A one-dimensional complex A₂BC with contact forces

The real line holds two bosons A of mass 1 and charge −1, one particle B of mass 3 and charge −1 and one particle C of mass 3 and charge 2. H = Σpᵢ²/2mᵢ + Σgᵢⱼδ(xᵢ − xⱼ) over six pairs (ħ = 1), with the charges' products g(AA) = 1, g(AB) = 1, g(AC) = −2 and g(BC) = −2. Is A₂BC stable, and where is the bottom E of its spectrum?

Decimal bounds, including those on the margin of stability, are rounded outwards (lower ones down, upper ones up). Percentages come from the printed bounds.

A pair of reduced mass μ has the cusp exp(−κ|x|), with κ = −μg: κ(AA) = −1 × 1/2 = −1/2, κ(AB) = −1 × 3/4 = −3/4, κ(AC) = 2 × 3/4 = 3/2 and κ(BC) = 2 × 3/2 = 3. So AC is bound at −½ × 3/2 × 2 = −3/2 and BC is bound at −½ × 3 × 2 = −3.

Hall–Post: the internal kinetic energy is the sum of the pairs' relative ones with weights (mᵢ + mⱼ)/8, and each weight divides that pair's energy. Dropping the AA and AB repulsion leaves E ≥ −2 × (3/2)/(1/2) − 3/(3/4) = −10.

Barta: E is at least the least Hψ/ψ of any positive ψ. The product ψ of the six cusps cancels every δ, and decays in each gap at the rate a = Σκ of the pairs spanning it. With vᵢ = −∂ᵢ ln ψ/mᵢ, the six orderings up to reflection have
ordering | a | v | Hψ/ψ = −Σ½mv² | probability
AABC | 1/4, 3/2, 6 | −1/4, −5/4, −3/2, 2 | −1/32 − 25/32 − 27/8 − 6 = −163/16 | 13/240
AACB | 1/4, 3/2, 3/2 | −1/4, −5/4, 0, 1/2 | −1/32 − 25/32 − 3/8 = −19/16 | 13/60
ABAC | 1/4, 13/4, 6 | −1/4, −1, −11/4, 2 | −1/32 − 3/2 − 121/32 − 6 = −181/16 | 1/40
ABCA | 1/4, 13/4, 1/4 | −1/4, −1, 1, 1/4 | −1/32 − 3/2 − 3/2 − 1/32 = −49/16 | 3/5
ACAB | 1/4, 13/4, 3/2 | −1/4, −1, 7/4, 1/2 | −1/32 − 3/2 − 49/32 − 3/8 = −55/16 | 1/10
BAAC | 3/2, 13/4, 6 | −1/2, −7/4, −11/4, 2 | −3/8 − 49/32 − 121/32 − 6 = −187/16 | 1/240
The least value, in BAAC, proves E ≥ −187/16 = −11.6875. The probabilities go as 1/Πa, and averaging gives E ≤ −1063/320 ≤ −3.3218.

The v need not be a gradient. Squaring ∂ᵢ + mᵢvᵢ proves E ≥ −max Σ½mv² whenever the separation speeds of two neighbours, before and after their exchange, add up to at least −2g: −2 for AA, −2 for AB, 4 for AC and 4 for BC. The optimum rounds to this, with v reversed and negated in mirror images.
ordering | v | Σ½mv²
AABC | 0, −0.89, −1, 1.3 | 4.43105
AACB | −0.73, −1.73, −0.44, 1.26 | 4.4347
ABAC | 0, −0.34, −2.23, 1.09 | 4.442
ABCA | −0.61, −1.15, 0.85, 1.53 | 4.424
ACAB | −1.56, −0.7, 2.01, 0.55 | 4.4256
BAAC | 0, −1.08, −2.08, 1.06 | 4.4318
In ABCA, for instance, AB has −0.54 − 1.46 = −2 with BACA, BC has 2 + 2 = 4 with ACBA and CA has 0.68 + 3.32 = 4 with ABAC. Hence E ≥ −4.442.

For an upper bound, let the rate in a gap depend freely on the two groups that it separates: a = 0.73 for A–ABC, 2.5 for B–A₂C, 5 for C–A₂B, 2 for A₂–BC and 3.7 for AB–AC.
ordering | probability | v | Σ½mv² | contacts Σga
AABC | 0.1179 | −0.73, −1.27, −1, 5/3 | 6.740 | 0.73 + 2 − 10 = −7.27
AACB | 0.2358 | −0.73, −1.27, −1/6, 5/6 | 2.156 | 0.73 − 4 − 5 = −8.27
ABAC | 0.0637 | −0.73, −0.99, −1.3, 5/3 | 6.748 | 0.73 + 3.7 − 10 = −5.57
ABCA | 0.4365 | −0.73, −0.99, 0.99, 0.73 | 3.473 | 0.73 − 7.4 − 1.46 = −8.13
ACAB | 0.1275 | −0.73, −0.99, 1.2, 5/6 | 3.498 | −1.46 − 7.4 + 2.5 = −6.36
BAAC | 0.0186 | −5/6, −1.2, −1.3, 5/3 | 6.773 | 2.5 + 3.7 − 10 = −3.8
The unrounded entries give E ≤ −3.7712, and sums of 3, 8 and 24 such functions, with identical particles told apart and then symmetrized, give −3.8613, −3.9234 and −3.9519 (1.3 s).

Against E ≤ −3.9519, relative gaps are 153% for Hall–Post, 196% for Barta and 12% for the unrounded v, whose bound is −4.4305 (10 ms). Dropping the AA repulsion lowers that to −4.789. Dropping the AB repulsion lowers that to −5.670. Uncertified, the optimum's multipliers (and the trial state) give probability 0.320 (0.397) to ABCA, 0.178 (0.224) to AACB and 0.173 (0.151) to AABC, the trial state's three likeliest orderings, while ⟨δ⟩ is 0.19 (0.32) for AA, 0.35 (0.56) for AB, 1.11 (0.95) for AC and 2.65 (2.79) for BC.

The same bound on the fragments gives thresholds of at least −3.8739 for A + ABC, −3 for A₂ + BC, at least −2.4765 for B + A₂C, −3/2 for AB + AC and 0 for C + A₂B. So A₂BC is stable, by at least 0.0780, or about 2.0% of |E|.